Two-electron density-matrix bounds for methyl hydroperoxide (CH₃OOH), (6e, 6o)

The model geometry is Cs, with these bond lengths in Å: C–O1 1.40; O1–O2 1.43; C–H1, C–H2 1.09; C–H3 1.09; O2–H4 0.97. Angles: O2–O1–C 109°, H3–C–O1 104°, H1–C–O1 111°, H4–O2–O1 102°. Dihedrals: H1–C–O1–O2 61°, O2–O1–C–H3 180°, H4–O2–O1–C 180°. H is the Coulomb Hamiltonian of 6 electrons in the 6 natural orbitals of a ¹A′ CASSCF/def2-SVP solution, with 10 inner orbitals (8 a′, 2 a″) kept full. This finite model is defined by its integrals in double precision, and its lower bounds say nothing about the continuum.

Orbitals (Cs labels; main atomic weights):
1 (a′): σ(C–H1, C–H2); H1/H2 1s 44%, C 2p 32%
2 (a″): σ(C–H1, C–H2); C 2p 54%, H1/H2 1s 45%
3 (a′): σ(O1–O2); O2 2p 49%, O1 2p 48%
4 (a′): σ*(O1–O2); O1 2p 43%, O2 2p 43%
5 (a′): σ*(C–H1, C–H2); H1/H2 1s 51%, C 2s 26%
6 (a″): σ*(C–H1, C–H2); H1/H2 1s 53%, C 2p 39%

The determinant Φ with occupations |222000⟩ lies at −189.6494 hartree. E is H's lowest singlet eigenvalue, in millihartree (mEh) from there, and −E will be called the correlation energy. How closely does each positivity condition bound E, and what does it forbid?

Energy bounds are rounded outwards (lower ones down, upper ones up). The gaps and percentages that follow come from the printed numbers, and are rounded down where marked ≥.

⟨H⟩ is linear in the one- and two-electron density matrices (the moments), so its minimum under conditions that every state obeys is a lower bound, here certified in interval arithmetic. The minimizing moments are called the optimum. With annihilators a, occupations n = a†a and their total N, ⟨B†B⟩ ≥ 0 for any linear combination B of monomials aa (D), a†a† (Q) or a†a (G). For aaa (T1) or a†aa (T2), the three-electron terms cancel in ⟨B†B + BB†⟩ ≥ 0. The moments are spin-invariant, and obey the sum rules ⟨X(N − 6)⟩ = ⟨XS_z⟩ = 0 for X = 1 or a†a. So the 6 electrons form 6 singlet and 9 triplet pairs, as do the 6 holes. The 204 distinct moments fill blocks of these sizes.
operators | A′ | A″
D, Q, spin 0 | 13 | 8
D, Q, spin 1 | 7 | 8
G, spin 0 | 20 | 16
G, spin 1 | 20 | 16
T1, spin 1/2 | 36 | 34
T1, spin 3/2 | 8 | 12
T2, spin 1/2 | 112 | 104
T2, spin 3/2 | 44 | 46

H couples Φ by V = 235 mEh to a function with occupations |220200⟩ that lies Δ = 1255 above it, so those two alone reach about Δ/2 − √(V² + Δ²/4) = −43. Full CI (95 ¹A′ functions) gives a state Ψ with the leading weights |222000⟩ 0.950, |220200⟩ 0.031, |112011⟩ 0.0078, |202002⟩ 0.0043, |022020⟩ 0.0036, |202020⟩ 0.0015 and occupations 1.983, 1.979, 1.937, 0.063, 0.019, 0.019. Ψ proves E ≤ −78.4434 and is numerically exact, so a lower bound's gap to that is its own slack. Among cheaper upper bounds, CISD (31 functions) gives −76.2, CISDT (64 functions) gives −76.2 and CISDTQ (89 functions) gives −78.4273.

In the ladder, Pauli caps each spin orbital at one electron. An eigenvalue is the least value of a condition's mean square over B with coefficients of norm 1, and the last column has those below −10⁻⁵ of the next two conditions, at each optimum.
conditions | E ≥ | gap | gap over −E | seconds | eigenvalues
D | −2029 | 1950.5566 | 2487% | 0.02 | Q −2.0, G −6.0
D+Pauli | −1290 | 1211.5566 | 1544% | 0.02 | Q −1.0, G −2.1
DQ | −161.5 | 83.0566 | 106% | 0.03 | G −0.42, T1 −0.075
DG | −80.175 | 1.7316 | 2.2% | 0.04 | Q −0.022, T1 −0.020
DQG | −79.458 | 1.0146 | 1.3% | 0.05 | T1 −0.0031, T2 −0.0088
DQG+T1 | −78.6194 | 0.1760 | 0.22% | 0.09 | T2 −0.00069
DQG+T2 | −78.4580 | 0.0146 | 0.019% | 0.4 | –
DQG+T1+T2 | −78.4575 | 0.0141 | 0.018% | 0.4 | –

D alone lets orbital 3 [σ(O1–O2)] hold 2.98 electrons, and Pauli closes 38% of the D gap.

The D+Pauli optimum violates Q, for example on orbital 3 [σ(O1–O2)]. For B = a†₃↑a†₃↓, B†B = (1−n₃↑)(1−n₃↓) = 1 − n₃↑ − n₃↓ + n₃↑n₃↓ has the mean 0.032 in Ψ, but −0.979 in that optimum. In all, Q closes 93% of the D+Pauli gap. Imposing this inequality alone gives E ≥ −845, or 39% of the gain from Q.

The DQ optimum violates G, for example on orbital 4 [σ*(O1–O2)]. For B = a†₄↑a₄↓, B†B = (1−n₄↑)n₄↓ = n₄↓ − n₄↑n₄↓ has the rounded mean 0.000 in Ψ, but −0.016 in that optimum. In all, G closes 99% of the DQ gap. Imposing this inequality alone gives E ≥ −158.6, or 3.5% of the gain from G.

The DG optimum violates Q, for example on orbitals 1 [σ(C–H1, C–H2)], 3 [σ(O1–O2)] and 4 [σ*(O1–O2)]. Take B₁ = a†₁↑a†₁↓ and B₂ = a†₃↑a†₄↓.
rounded mean of | Ψ | DG
B₁†B₁ = (1−n₁↑)(1−n₁↓) = 1 − n₁↑ − n₁↓ + n₁↑n₁↓ | 0.004 | 0.003
B₂†B₂ = (1−n₃↑)(1−n₄↓) = 1 − n₃↑ − n₄↓ + n₃↑n₄↓ | 0.000 | 0.000
B₁†B₂ = a₁↓a₁↑a†₃↑a†₄↓ = a†₃↑a†₄↓a₁↓a₁↑ | 0.000 | −0.009
In the last column B₂ has a mean square of about zero, which by Cauchy–Schwarz leaves no room for such a cross term. For B = B₁ + B₂, ⟨B†B⟩ = 0.003 + 0.000 − 2×0.009 = −0.015, against 0.004 in Ψ. In all, Q closes 41% of the DG gap. Imposing this 2×2 block alone gives E ≥ −80.160, or 2.1% of the gain from Q. All of Q on these 3 orbitals gives E ≥ −80.118, or 7.9% of that gain.

The DQG optimum violates T1, for example on orbitals 1 [σ(C–H1, C–H2)], 3 [σ(O1–O2)] and 5 [σ*(C–H1, C–H2)]. For B = a₅↑a₃↑a₁↑ (braces are anticommutators), {B†, B} = n₁↑n₃↑n₅↑ + (1−n₁↑)(1−n₃↑)(1−n₅↑) = 1 − n₁↑ − n₃↑ − n₅↑ + n₁↑n₃↑ + n₁↑n₅↑ + n₃↑n₅↑ has the mean 0.003 in Ψ, but −0.002 in that optimum. In all, T1 closes 83% of the DQG gap. Imposing this inequality alone gives E ≥ −79.456, or 0.2% of the gain from T1. All of T1 on these 3 orbitals gives E ≥ −79.456, or 0.2% of that gain.

The DQG optimum violates T2, for example on orbitals 1 [σ(C–H1, C–H2)], 4 [σ*(O1–O2)] and 5 [σ*(C–H1, C–H2)]. For B = a†₄↑a₅↑a₁↑, {B†, B} = n₁↑(1−n₄↑)n₅↑ + (1−n₁↑)n₄↑(1−n₅↑) = n₄↑ − n₁↑n₄↑ + n₁↑n₅↑ − n₄↑n₅↑ has the mean 0.003 in Ψ, but −0.002 in that optimum. In all, T2 closes 99% of the DQG gap. Imposing this inequality alone gives E ≥ −79.456, or 0.2% of the gain from T2. All of T2 on these 3 orbitals gives E ≥ −79.454, or 0.4% of that gain.

The DQG+T1 optimum violates T2, for example on orbitals 3 [σ(O1–O2)], 4 [σ*(O1–O2)] and 5 [σ*(C–H1, C–H2)]. Take B₁ = a†₃↓a₄↓a₄↑, B₂ = n₃↓a₃↑, B₃ = n₄↑a₃↑ and B₄ = n₅↓a₃↑, with {B₁†, B₄} = 0.
rounded mean of | Ψ | DQG+T1
{B₁†, B₁} = (1−n₃↓)n₄↑n₄↓ + n₃↓(1−n₄↑)(1−n₄↓) = n₃↓ − n₃↓n₄↑ − n₃↓n₄↓ + n₄↑n₄↓ | 0.999684 | 0.999672
{B₂†, B₂} = n₃↑n₃↓ + (1−n₃↑)n₃↓ | 0.968259 | 0.968214
{B₃†, B₃} = n₃↑n₄↑ + (1−n₃↑)n₄↑ | 0.031730 | 0.031779
{B₄†, B₄} = n₃↑n₅↓ + (1−n₃↑)n₅↓ | 0.009437 | 0.009508
{B₁†, B₂} = a†₄↑a†₄↓a₃↓a†₃↓a₃↓a₃↑ = a†₄↑a†₄↓a₃↓a₃↑ | −0.174834 | −0.174926
{B₁†, B₃} = a†₄↑a₄↑a₃↑a†₄↑a†₄↓a₃↓ = −a†₄↑a†₄↓a₃↓a₃↑ | 0.174834 | 0.174926
{B₂†, B₃} = n₃↑n₃↓n₄↑ + (1−n₃↑)n₃↓n₄↑ = n₃↓n₄↑ | 0.000146 | 0.000151
{B₂†, B₄} = n₃↑n₃↓n₅↓ + (1−n₃↑)n₃↓n₅↓ = n₃↓n₅↓ | 0.009099 | 0.007954
{B₃†, B₄} = n₃↑n₄↑n₅↓ + (1−n₃↑)n₄↑n₅↓ = n₄↑n₅↓ | 0.000325 | 0.001546
For B = 11B₁ + 2B₂ − 61B₃ + 8B₄, the last column gives ⟨B†B + BB†⟩ = 121×0.999672 + 4×0.968214 + 3721×0.031779 + 64×0.009508 − 44×0.174926 − 1342×0.174926 − 244×0.000151 + 32×0.007954 − 976×0.001546 = −0.047309, against 1.124518 in Ψ. In all, T2 closes 92% of the DQG+T1 gap. Imposing this 4×4 block alone gains next to nothing. All of T2 on these 3 orbitals gives E ≥ −78.6186, or 0.5% of the gain from T2.

The optima's moments, here and above, are uncertified. In this selection, n with no arrow counts both spins, and S is an orbital's spin.
rounded mean of | Ψ | DQG+T1+T2 | DQG+T1 | DQG | DQ
n₁ | 1.983 | 1.983 | 1.983 | 1.982 | 1.948
n₂ | 1.979 | 1.979 | 1.979 | 1.980 | 1.948
n₃ | 1.937 | 1.937 | 1.936 | 1.936 | 1.948
n₄ | 0.063 | 0.063 | 0.064 | 0.064 | 0.052
n₅ | 0.019 | 0.019 | 0.019 | 0.019 | 0.052
n₆ | 0.019 | 0.019 | 0.019 | 0.020 | 0.052
a†₄↑a†₄↓a₃↓a₃↑ | −0.175 | −0.175 | −0.175 | −0.175 | −0.204
a†₆↑a†₆↓a₂↓a₂↑ | −0.067 | −0.067 | −0.068 | −0.074 | −0.173
a†₅↑a†₅↓a₁↓a₁↑ | −0.061 | −0.061 | −0.061 | −0.070 | −0.176
S₅·S₆ | −0.005 | −0.005 | −0.005 | −0.004 | −0.004

So −78.4575 ≤ E ≤ −78.4434. CISD provably holds at least 76.2/79.458 ≥ 95.8% of the correlation energy by DQG, and 76.2/78.4575 ≥ 97.1% by DQG+T1+T2.